Bounds on Li₂H₂⁶⁺ (triangle with a long tail, R = 1.25 bohr) carried over from other molecules

Two electrons move in the continuum around fixed nuclei: H(1), H(2) and Li(1) form an equilateral triangle of side R, and Li(2) is a distance 2R beyond Li(1), on the line from the triangle's centre, where R = 1.25. In atomic units Ĥ = h₁ + h₂ + 1/r₁₂, with h = −∇²/2 − 1/r_H(1) − 1/r_H(2) − 3/r_Li(1) − 3/r_Li(2). Energies omit the nuclear repulsion, 1/1.25 + 2·3/1.25 + 9/2.5 + 2·3/3.637 ≈ 10.850. The point group is C2v, with H(1) at (0, 0.63, −1.75), H(2) at (0, −0.63, −1.75), Li(1) at (0, 0, −0.67) and Li(2) at (0, 0, 1.83). How well do certified results for other charges and sizes bound the energy E of its lowest singlet and triplet, with no new integral?

Bounds are rounded outwards (lower ones down, upper ones up), with L/κ and its weighted sum rounded down and the cost of missing charge up. Percentages come from the printed numbers.

Let another molecule have the certified lower bound L, and fit on some of these centres when enlarged κ times. Scaling gives κT − ΣZ/r + 1/r₁₂ ≥ L/κ with its charges Z, where T is the kinetic energy. Averaging over equivalent placings shares those charges out. From a library of solved molecules of comparable charge and size, a linear program picks some, with weights w that use no more repulsion than Ĥ has (Σw ≤ 1), and leave a share t = 1 − Σwκ ≥ 0 of T. If charges totalling z are missing once w is rounded down, they and tT are bounded like a hydrogenic atom, which costs z²/t for singlets and 5z²/(8t) for triplets. Then E is at least Σ wL/κ less that cost. Each row names a molecule, its charges and the centres that it is put on, and κ is the first two centres' distance here over that in the molecule (rounded up if irrational).

singlets of diatomics | L | κ | Z at H(1) | Z at Li(1) | Z at Li(2) | L/κ | w
Li₂⁴⁺ (3, 3) on H(1), H(2) | −11.539 | 1.25/2 = 0.625 | 3 | 0 | 0 | −18.463 | 2/31
Li₂⁴⁺ (3, 3) on Li(1), Li(2) | −10.670 | 2.5/3 = 5/6 | 0 | 3 | 3 | −12.804 | 3/31
Be₂⁶⁺ (4, 4) on Li(1), Li(2) | −18.805 | 2.5/2.5 = 1 | 0 | 4 | 4 | −18.805 | 21/31
B₂⁸⁺ (5, 5) on H(1), H(2) | −34.558 | 1.25/1 = 1.25 | 5 | 0 | 0 | −27.647 | 5/31
weighted sum |  | 1 | 1 | 3 | 3 | −19.6284 | 1

No charge is missing, so E ≥ −19.6284.

singlets of up to three centres | L | κ | Z at H(1) | Z at Li(1) | Z at Li(2) | L/κ | w
Li₂⁴⁺ (3, 3) on Li(1), Li(2) | −10.670 | 2.5/3 = 5/6 | 0 | 3 | 3 | −12.804 | 0.09
Be₂⁶⁺ (4, 4) on H(1), Li(2) | −18.805 | 3.636641/2.5 ≈ 1.45466 | 2 | 0 | 4 | −12.928 | 0.166
Be₂⁶⁺ (4, 4) on Li(1), Li(2) | −18.805 | 2.5/2.5 = 1 | 0 | 4 | 4 | −18.805 | 0.515
Be₃¹⁰⁺ (4, 4, 4) on H(1), H(2), Li(1) | −29.317 | 1.25/1.25 = 1 | 4 | 4 | 0 | −29.317 | 0.166
weighted sum |  | 0.99747356 | 0.996 | 2.994 | 2.994 | −17.8497 | 0.937

With z = 2·0.004 + 0.006 + 0.006 and t = 0.00252644, E ≥ −17.8497 − 0.1584 = −18.0081.

singlets of up to four centres | L | κ | Z at H(1) | Z at Li(1) | Z at Li(2) | L/κ | w
He₂H₂⁴⁺ (1, 1, 2, 2) on H(1), H(2), Li(1), Li(2) | −7.007 | 1.25/1.5 = 5/6 | 1 | 2 | 2 | −8.409 | 3/7
LiHe₂H⁶⁺ (2, 2, 1, 3) on H(1), H(2), Li(1), Li(2) | −11.446 | 1.25/1.25 = 1 | 2 | 1 | 3 | −11.446 | 1/7
Be₂⁶⁺ (4, 4) on Li(1), Li(2) | −18.805 | 2.5/2.5 = 1 | 0 | 4 | 4 | −18.805 | 1/14
B₂⁸⁺ (5, 5) on Li(1), Li(2) | −29.508 | 2.5/2 = 1.25 | 0 | 5 | 5 | −23.607 | 2/7
Be₃¹⁰⁺ (4, 4, 4) on H(1), H(2), Li(1) | −29.317 | 1.25/1.25 = 1 | 4 | 4 | 0 | −29.317 | 1/14
weighted sum |  | 1 | 1 | 3 | 3 | −15.4212 | 1

No charge is missing, so E ≥ −15.4212. From above, the library's best singlet trial function for this shape, that of LiHeH₂⁵⁺ (1, 1, 3, 2) on H(1), H(2), Li(1), Li(2), with κ = 1, has T ≤ 7.257, 1/r₁₂ ≤ 1.557 and Σ1/r ≥ 1.691 at H(1)/H(2), 5.332 at Li(1) and 0.780 at Li(2), so E ≤ 7.257 + (1.557 − 2·1.691 − 3·5.332 − 3·0.780) ≤ −12.904.

triplets of diatomics | L | κ | Z at H(1) | Z at Li(1) | Z at Li(2) | L/κ | w
Be₂⁶⁺ (4, 4) on Li(1), Li(2) | −18.805 | 2.5/2.5 = 1 | 0 | 4 | 4 | −18.805 | 0.75
B₂⁸⁺ (5, 5) on H(1), H(2) | −34.001 | 1.25/1 = 1.25 | 5 | 0 | 0 | −27.201 | 0.2
weighted sum |  | 1 | 1 | 3 | 3 | −19.5440 | 0.95

No charge is missing, so E ≥ −19.5440.

triplets of up to three centres | L | κ | Z at H(1) | Z at Li(1) | Z at Li(2) | L/κ | w
BeLi⁵⁺ (4, 3) on Li(2), Li(1) | −14.909 | 2.5/2.5 = 1 | 0 | 3 | 4 | −14.909 | 0.679
BLi⁶⁺ (5, 3) on Li(2), H(1) | −19.815 | 3.636641/2.5 ≈ 1.45466 | 1.5 | 0 | 5 | −13.622 | 0.046
BLi⁶⁺ (5, 3) on Li(2), Li(1) | −19.815 | 2.5/2.5 = 1 | 0 | 3 | 5 | −19.815 | 0.01
Li₃⁷⁺ (3, 3, 3) on H(1), H(2), Li(1) | −16.639 | 1.25/1.5 = 5/6 | 3 | 3 | 0 | −19.967 | 0.125
Be₃¹⁰⁺ (4, 4, 4) on H(1), H(2), Li(1) | −28.469 | 1.25/1.25 = 1 | 4 | 4 | 0 | −28.469 | 0.138
weighted sum |  | 74856077/75000000 | 0.996 | 2.994 | 2.996 | −17.3726 | 0.998

With z = 2·0.004 + 0.006 + 0.004 and t = 143923/75000000, E ≥ −17.3726 − 0.1056 = −17.4782.

triplets of up to four centres | L | κ | Z at H(1) | Z at Li(1) | Z at Li(2) | L/κ | w
He₄⁶⁺ (2, 2, 2, 2) on H(1), H(2), Li(1), Li(2) | −10.853 | 1.25/1.25 = 1 | 2 | 2 | 2 | −10.853 | 0.5
Be₂⁶⁺ (4, 4) on Li(1), Li(2) | −18.805 | 2.5/2.5 = 1 | 0 | 4 | 4 | −18.805 | 0.5
weighted sum |  | 1 | 1 | 3 | 3 | −14.8290 | 1

No charge is missing, so E ≥ −14.8290. From above, the library's best triplet trial function for this shape, that of He₂H₂⁴⁺ (1, 1, 2, 2) on H(1), H(2), Li(1), Li(2), with κ = 5/6, has T ≤ 3.920, 1/r₁₂ ≤ 0.321 and Σ1/r ≥ 0.992 at H(1)/H(2), 2.259 at Li(1) and 2.297 at Li(2), so E ≤ 3.920/(5/6)² + (0.321 − 2·0.992 − 3·2.259 − 3·2.297)/(5/6) ≤ −12.752.

Solving this system directly shows the losses. In brackets is each bound's distance from the direct upper bound, relative to the ionization energy (the ion's ground energy, from a separate trial function, less this level's upper bound: −7.314 + 13.181 = 5.867 for ¹A₁, −7.314 + 13.175 = 5.861 for ³A₁):

spin | direct enclosure | direct, without electron repulsion | carried lower bounds | carried upper bound
singlet | [−13.181227, −13.181132] | −14.632 (25%) | −19.6284 (110%), −18.0081 (82%), −15.4212 (38%) | −12.904 (4.7%)
triplet | [−13.1758770, −13.1758651] | −13.580 (6.9%) | −19.5440 (109%), −17.4782 (73%), −14.8290 (28%) | −12.752 (7.2%)